Beyond T2 with three-electron density matrices: thiirene (C₂H₂S) with C1–H1 at 2.2 Å, (6e, 6o)

The model geometry is planar C2v, with these bond lengths in Å: C1–C2 1.28; each C–S 1.84; C1–H1, C2–H2 1.08. Angle: H1–C1–C2 152°. From there C1–H1 is set to 2.2 Å, the pieces moving rigidly. H is the Coulomb Hamiltonian of 6 electrons in the 6 natural orbitals of a ¹A′ CASSCF/cc-pVDZ solution, with 12 inner orbitals (10 a′, 2 a″) kept full. This finite model is defined by its integrals in double precision, and its lower bounds say nothing about the continuum.

Orbitals (Cs labels; main atomic weights):
1 (a′): σ(C2–H2); H2 1s 41%, C2 2p 35%
2 (a″): π(C1–C2); C2 2p 50%, C1 2p 47%
3 (a′): σ(C1–H1); H1 1s 47%, C1 2p 32%
4 (a′): σ*(C1–H1); H1 1s 53%, C1 2p 24%
5 (a″): π*(C1–C2); C1 2p 51%, C2 2p 49%
6 (a′): σ*(C2–H2); H2 1s 55%, C2 2s 22%

The determinant Φ with occupations |222000⟩ lies at −474.1119 hartree. E is H's lowest singlet eigenvalue, in millihartree (mEh) from there, and −E will be called the correlation energy. How much of the gap that the two-electron conditions leave do the four three-electron conditions close, and which of them matter?

Energy bounds are rounded outwards (lower ones down, upper ones up). The gaps and percentages that follow come from the printed numbers.

⟨H⟩ is linear in the one- and two-electron density matrices (the moments), so its minimum under conditions that every state obeys is a lower bound, here certified in interval arithmetic. The minimizing moments are called the optimum. With annihilators a, occupations n = a†a and their total N, ⟨B†B⟩ ≥ 0 for any linear combination B of monomials aa (D), a†a† (Q) or a†a (G). For aaa (T1) or a†aa (T2), the three-electron terms cancel in ⟨B†B + BB†⟩ ≥ 0. The moments are spin-invariant, and obey the sum rules ⟨X(N − 6)⟩ = ⟨XS_z⟩ = 0 for X = 1 or a†a.

Full CI (95 ¹A′ functions) gives a state Ψ with the leading weights |222000⟩ 0.791, |220200⟩ 0.145, |202020⟩ 0.034, |211110⟩ 0.013, |200220⟩ 0.0070, |022002⟩ 0.0060. Ψ proves E ≤ −128.1744 and is numerically exact, so a lower bound's gap to that is its own slack. With two-electron moments alone:
conditions | E ≥ | gap | gap over −E | seconds
DQG | −134.95 | 6.7756 | 5.3% | 0.2
DQG+T1 | −129.057 | 0.8826 | 0.69% | 0.3
DQG+T1+T2 | −128.2986 | 0.1242 | 0.097% | 1.0

T1 and T2 each ask only that a sum of two squares be positive. With three-electron moments as further unknowns, each square can be held positive alone: ⟨B†B⟩ ≥ 0 for B of type aaa (D3) and a†a†a† (Q3), which add up to T1, and a†aa (E3) and a†a†a (F3), which add up to T2. The sum rules, now also with X = a†a†aa, tie the 20 electron triples to the 15 pairs. The unknowns grow from 204 to 1,579, and the new conditions are matrices of these sizes, by spatial symmetry.
operators | a′ | a″
D3, Q3, spin 1/2 | 36 | 34
D3, Q3, spin 3/2 | 8 | 12
E3, F3, spin 1/2 | 112 | 104
E3, F3, spin 3/2 | 44 | 46

Each line below adds some of them to DQG+T1+T2. An eigenvalue is the least value of a condition's mean square over B with coefficients of norm 1, and the last column has those below −10⁻⁵ of the conditions left out, at the optimum found. That optimum is uncertified. Its three-electron moments do not enter ⟨H⟩ and need not be unique, so one violated inequality can sometimes be mended at no cost, even where the whole condition cannot.
added | E ≥ | gap over −E | share of the DQG+T1+T2 gap closed | seconds | eigenvalues
D3 and Q3 | −128.2930 | 0.093% | 4.5% | 8.0 | E3 −0.0019, F3 −0.0019
E3 | −128.1856 | 0.0087% | 91% | 11 | D3 −0.00001, Q3 −0.00069, F3 −0.00074
F3 | −128.1865 | 0.0094% | 90% | 11 | D3 −0.00060, Q3 −0.00001, E3 −0.00061
E3 and F3 | −128.1772 | 0.0022% | 98% | 14 | –
all four | −128.1768 | 0.0019% | 98% | 13 | –

With D3 and Q3, the optimum violates F3, for example on orbitals 2 [π(C1–C2)], 3 [σ(C1–H1)] and 5 [π*(C1–C2)]. Take B₁ = a†₃↑a†₅↑a₂↓ and B₂ = a†₂↑a†₃↑a₅↓.
rounded mean of | Ψ | optimum
B₁†B₁ = n₂↓(1−n₃↑)(1−n₅↑) = n₂↓ − n₂↓n₃↑ − n₂↓n₅↑ + n₂↓n₃↑n₅↑ | 0.14578 | 0.14616
B₂†B₂ = (1−n₂↑)(1−n₃↑)n₅↓ | 0.00713 | 0.00635
B₁†B₂ = (1−n₃↑)a†₂↑a†₂↓a₅↓a₅↑ | −0.03200 | −0.03111
In the last column the cross term's size exceeds the Cauchy–Schwarz limit √(0.14616×0.00635) = 0.03046. For B = B₁ + 5B₂, ⟨B†B⟩ = 0.14616 + 25×0.00635 − 10×0.03111 = −0.00619, against 0.00403 in Ψ. T2 lets this pass, because the optimum's ⟨BB†⟩ is about 18, which makes up for it. Imposing this 2×2 block alone gains next to nothing.

With E3, the optimum violates F3, for example on orbitals 1 [σ(C2–H2)], 2 [π(C1–C2)], 3 [σ(C1–H1)], 4 [σ*(C1–H1)] and 5 [π*(C1–C2)]. Take B₁ = a†₄↑a†₄↓a₁↓, B₂ = a†₃↑a†₃↓a₁↓ and B₃ = a†₁↑a†₂↑a₅↑.
rounded mean of | Ψ | optimum
B₁†B₁ = n₁↓(1−n₄↑)(1−n₄↓) = n₁↓ − n₁↓n₄↑ − n₁↓n₄↓ + n₁↓n₄↑n₄↓ | 0.82626 | 0.82624
B₂†B₂ = n₁↓(1−n₃↑)(1−n₃↓) | 0.15174 | 0.15175
B₃†B₃ = (1−n₁↑)(1−n₂↑)n₅↑ | 0.00040 | 0.00040
B₁†B₂ = n₁↓a†₃↑a†₃↓a₄↓a₄↑ | −0.35396 | −0.35399
B₁†B₃ = a†₁↓a₄↓a₄↑a†₁↑a†₂↑a₅↑ = −a†₁↑a†₁↓a†₂↑a₅↑a₄↓a₄↑ | 0.00014 | 0.00025
B₂†B₃ = a†₁↓a₃↓a₃↑a†₁↑a†₂↑a₅↑ = −a†₁↑a†₁↓a†₂↑a₅↑a₃↓a₃↑ | −0.00006 | 0.00030
For B = 3B₁ + 7B₂ − 5B₃, the last column gives ⟨B†B⟩ = 9×0.82624 + 49×0.15175 + 25×0.00040 − 42×0.35399 − 30×0.00025 − 70×0.00030 = −0.01417, against 0.01528 in Ψ. T2 lets this pass, because the optimum's ⟨BB†⟩ is about 24, which makes up for it. Imposing this 3×3 block alone gains next to nothing.

With F3, the optimum violates E3, for example on orbitals 2 [π(C1–C2)], 3 [σ(C1–H1)], 4 [σ*(C1–H1)] and 6 [σ*(C2–H2)]. Take B₁ = a†₂↓a₃↓a₃↑, B₂ = a†₂↓a₄↓a₄↑ and B₃ = a†₂↓a₆↓a₆↑.
rounded mean of | Ψ | optimum
B₁†B₁ = (1−n₂↓)n₃↑n₃↓ = n₃↑n₃↓ − n₂↓n₃↑n₃↓ | 0.03587 | 0.03587
B₂†B₂ = (1−n₂↓)n₄↑n₄↓ | 0.00726 | 0.00723
B₃†B₃ = (1−n₂↓)n₆↑n₆↓ | 0.00045 | 0.00045
B₁†B₂ = (1−n₂↓)a†₃↑a†₃↓a₄↓a₄↑ | −0.01608 | −0.01604
B₁†B₃ = (1−n₂↓)a†₃↑a†₃↓a₆↓a₆↑ | −0.00003 | −0.00018
B₂†B₃ = (1−n₂↓)a†₄↑a†₄↓a₆↓a₆↑ | 0.00004 | 0.00049
For B = 2B₁ + 4B₂ − 3B₃, the last column gives ⟨B†B⟩ = 4×0.03587 + 16×0.00723 + 9×0.00045 − 16×0.01604 + 12×0.00018 − 24×0.00049 = −0.00303, against 0.00581 in Ψ. T2 lets this pass, because the optimum's ⟨BB†⟩ is about 16, which makes up for it. Imposing this 3×3 block alone gains next to nothing.

The optima can be compared with Ψ. In this selection, n with no arrow counts both spins, and S is an orbital's spin.
rounded mean of | Ψ | all four | DQG+T1+T2 | DQG
n₁ | 1.982 | 1.982 | 1.981 | 1.979
n₂ | 1.901 | 1.901 | 1.900 | 1.882
n₃ | 1.681 | 1.681 | 1.681 | 1.679
n₄ | 0.319 | 0.319 | 0.319 | 0.328
n₅ | 0.100 | 0.100 | 0.100 | 0.111
n₆ | 0.018 | 0.018 | 0.018 | 0.020
a†₄↑a†₄↓a₃↓a₃↑ | −0.357 | −0.357 | −0.357 | −0.360
a†₅↑a†₅↓a₂↓a₂↑ | −0.198 | −0.198 | −0.199 | −0.211
a†₆↑a†₆↓a₁↓a₁↑ | −0.087 | −0.087 | −0.087 | −0.092
S₂·S₃ | −0.009 | −0.009 | −0.009 | −0.006

So −128.1768 ≤ E ≤ −128.1744. The three-electron conditions divide the gap by about 0.1242/0.0024 = 52, for 13 times the run time.